Overlapping pair projectors on a graph of eight sites and nine bonds

Each site has d states, and Pᵢⱼ projects two sites on the pair state (i,j) = Σₖ|kk⟩/√d. Enclose the lowest eigenvalue E₀ of
  (a) H = −2P₁₂ − 3P₁₃ − 3P₂₄ − 3P₃₅ − 3P₃₆ − 3P₄₇ − 3P₄₈ − 2P₅₈ − 2P₆₇, with d = 5
  (b) H = −P₁₂ − P₁₃ − P₂₄ − P₃₅ − P₃₆ − P₄₇ − P₄₈ − P₅₈ − P₆₇, with d = 5
  (c) H = −3P₁₂ − 2P₁₃ − 2P₂₄ − 2P₃₅ − 2P₃₆ − 2P₄₇ − 2P₄₈ − 3P₅₈ − 3P₆₇, with d = 4

Bounds are rounded outwards (lower ones down, upper ones up). Percentages come from the rounded numbers as printed.

(a) Giving each term its own lowest eigenvalue, E₀ ≥ −24. Two projectors that share a site obey PP′P = P/d², so their ranges overlap by 1/d. Divide each bond's coupling into weights w for its two ends. Around one site, Σ wP is then at most the top eigenvalue of the Gram matrix with diagonal w and other entries √(ww′)/d. That matrix is diagonal plus rank one, so a number λ, no less than any w, is at least that eigenvalue if Σ w/(dλ − (d − 1)w) ≤ 1. Split −H into the left sides of
  P₁₂ + P₁₃ ≤ 1.2, as 1/2 + 1/2 = 1
  P₁₂ + P₂₄ ≤ 1.2, as 1/2 + 1/2 = 1
  2P₁₃ + 2P₃₅ + 2P₃₆ ≤ 2.8, as 2/6 + 2/6 + 2/6 = 1
  2P₂₄ + 2P₄₇ + 2P₄₈ ≤ 2.8, as 2/6 + 2/6 + 2/6 = 1
  P₃₅ + P₅₈ ≤ 1.2, as 1/2 + 1/2 = 1
  P₃₆ + P₆₇ ≤ 1.2, as 1/2 + 1/2 = 1
  P₄₇ + P₆₇ ≤ 1.2, as 1/2 + 1/2 = 1
  P₄₈ + P₅₈ ≤ 1.2, as 1/2 + 1/2 = 1
So E₀ ≥ −64/5 = −12.8.

For an upper bound, take a + b + c with a = (1,2)(3,5)(4,8)(6,7), b = (1,2)(3,6)(4,7)(5,8), c = (1,3)(2,4)(5,8)(6,7). Two such products, drawn together, form loops, and overlap by d^(loops − pairs). Pᵢⱼ multiplies that by 1 if i and j are an odd number of steps apart on a loop, by 1/d if an even number, and by 1/d² if on different loops. So
  ⟨a|H|a⟩ = −(10 + 14/25) = −264/25
  ⟨a|b⟩ = 1/25, ⟨a|H|b⟩ = −(1/25)(18 + 6/25) = −456/625
  ⟨a|c⟩ = 1/25, ⟨a|H|c⟩ = −(1/25)(18 + 6/25) = −456/625
  ⟨b|H|b⟩ = −(10 + 14/25) = −264/25
  ⟨b|c⟩ = 1/25, ⟨b|H|c⟩ = −(1/25)(18 + 6/25) = −456/625
  ⟨c|H|c⟩ = −(10 + 14/25) = −264/25
and ⟨H⟩ = [−264/25 + 2·(−456/625) + 2·(−456/625) − 264/25 + 2·(−456/625) − 264/25]/[1 + 2·(1/25) + 2·(1/25) + 1 + 2·(1/25) + 1] = −2504/225 ≤ −11.1288.

Hence −12.8 ≤ E₀ ≤ −11.1288, a gap of 16% of the trial energy's depth below the spectrum's mean (at −24/25).

(b) Term by term, E₀ ≥ −9. Split −H into the left sides of
  (1/2)P₁₂ + (1/2)P₁₃ ≤ 0.6, as 0.5/1 + 0.5/1 = 1
  (1/2)P₁₂ + (1/2)P₂₄ ≤ 0.6, as 0.5/1 + 0.5/1 = 1
  (1/2)P₁₃ + (1/2)P₃₅ + (1/2)P₃₆ ≤ 0.7, as 0.5/1.5 + 0.5/1.5 + 0.5/1.5 = 1
  (1/2)P₂₄ + (1/2)P₄₇ + (1/2)P₄₈ ≤ 0.7, as 0.5/1.5 + 0.5/1.5 + 0.5/1.5 = 1
  (1/2)P₃₅ + (1/2)P₅₈ ≤ 0.6, as 0.5/1 + 0.5/1 = 1
  (1/2)P₃₆ + (1/2)P₆₇ ≤ 0.6, as 0.5/1 + 0.5/1 = 1
  (1/2)P₄₇ + (1/2)P₆₇ ≤ 0.6, as 0.5/1 + 0.5/1 = 1
  (1/2)P₄₈ + (1/2)P₅₈ ≤ 0.6, as 0.5/1 + 0.5/1 = 1
So E₀ ≥ −5.

For an upper bound, take a + b + c with a = (1,2)(3,5)(4,8)(6,7), b = (1,2)(3,6)(4,7)(5,8), c = (1,3)(2,4)(5,8)(6,7). So
  ⟨a|H|a⟩ = −(4 + 5/25) = −21/5
  ⟨a|b⟩ = 1/25, ⟨a|H|b⟩ = −(1/25)(7 + 2/25) = −177/625
  ⟨a|c⟩ = 1/25, ⟨a|H|c⟩ = −(1/25)(7 + 2/25) = −177/625
  ⟨b|H|b⟩ = −(4 + 5/25) = −21/5
  ⟨b|c⟩ = 1/25, ⟨b|H|c⟩ = −(1/25)(7 + 2/25) = −177/625
  ⟨c|H|c⟩ = −(4 + 5/25) = −21/5
and ⟨H⟩ = [−21/5 + 2·(−177/625) + 2·(−177/625) − 21/5 + 2·(−177/625) − 21/5]/[1 + 2·(1/25) + 2·(1/25) + 1 + 2·(1/25) + 1] = −331/75 ≤ −4.4133.

Hence −5 ≤ E₀ ≤ −4.4133, a gap of 14% of the trial energy's depth below the spectrum's mean (at −9/25).

(c) Term by term, E₀ ≥ −21. Split −H into the left sides of
  (3/2)P₁₂ + (3/2)P₁₃ ≤ 1.875, as 1.5/3 + 1.5/3 = 1
  (3/2)P₁₂ + (3/2)P₂₄ ≤ 1.875, as 1.5/3 + 1.5/3 = 1
  (1/2)P₁₃ + (1/2)P₃₅ + (1/2)P₃₆ ≤ 0.75, as 0.5/1.5 + 0.5/1.5 + 0.5/1.5 = 1
  (1/2)P₂₄ + (1/2)P₄₇ + (1/2)P₄₈ ≤ 0.75, as 0.5/1.5 + 0.5/1.5 + 0.5/1.5 = 1
  (3/2)P₃₅ + (3/2)P₅₈ ≤ 1.875, as 1.5/3 + 1.5/3 = 1
  (3/2)P₃₆ + (3/2)P₆₇ ≤ 1.875, as 1.5/3 + 1.5/3 = 1
  (3/2)P₄₇ + (3/2)P₆₇ ≤ 1.875, as 1.5/3 + 1.5/3 = 1
  (3/2)P₄₈ + (3/2)P₅₈ ≤ 1.875, as 1.5/3 + 1.5/3 = 1
So E₀ ≥ −51/4 = −12.75.

For an upper bound, take a + b + c with a = (1,2)(3,5)(4,8)(6,7), b = (1,2)(3,6)(4,7)(5,8), c = (1,3)(2,4)(5,8)(6,7). So
  ⟨a|H|a⟩ = −(10 + 11/16) = −171/16
  ⟨a|b⟩ = 1/16, ⟨a|H|b⟩ = −(1/16)(17 + 4/16) = −69/64
  ⟨a|c⟩ = 1/16, ⟨a|H|c⟩ = −(1/16)(17 + 4/16) = −69/64
  ⟨b|H|b⟩ = −(10 + 11/16) = −171/16
  ⟨b|c⟩ = 1/16, ⟨b|H|c⟩ = −(1/16)(17 + 4/16) = −69/64
  ⟨c|H|c⟩ = −(10 + 11/16) = −171/16
and ⟨H⟩ = [−171/16 + 2·(−69/64) + 2·(−69/64) − 171/16 + 2·(−69/64) − 171/16]/[1 + 2·(1/16) + 2·(1/16) + 1 + 2·(1/16) + 1] = −137/12 ≤ −11.4166.

Hence −12.75 ≤ E₀ ≤ −11.4166, a gap of 13% of the trial energy's depth below the spectrum's mean (at −21/16).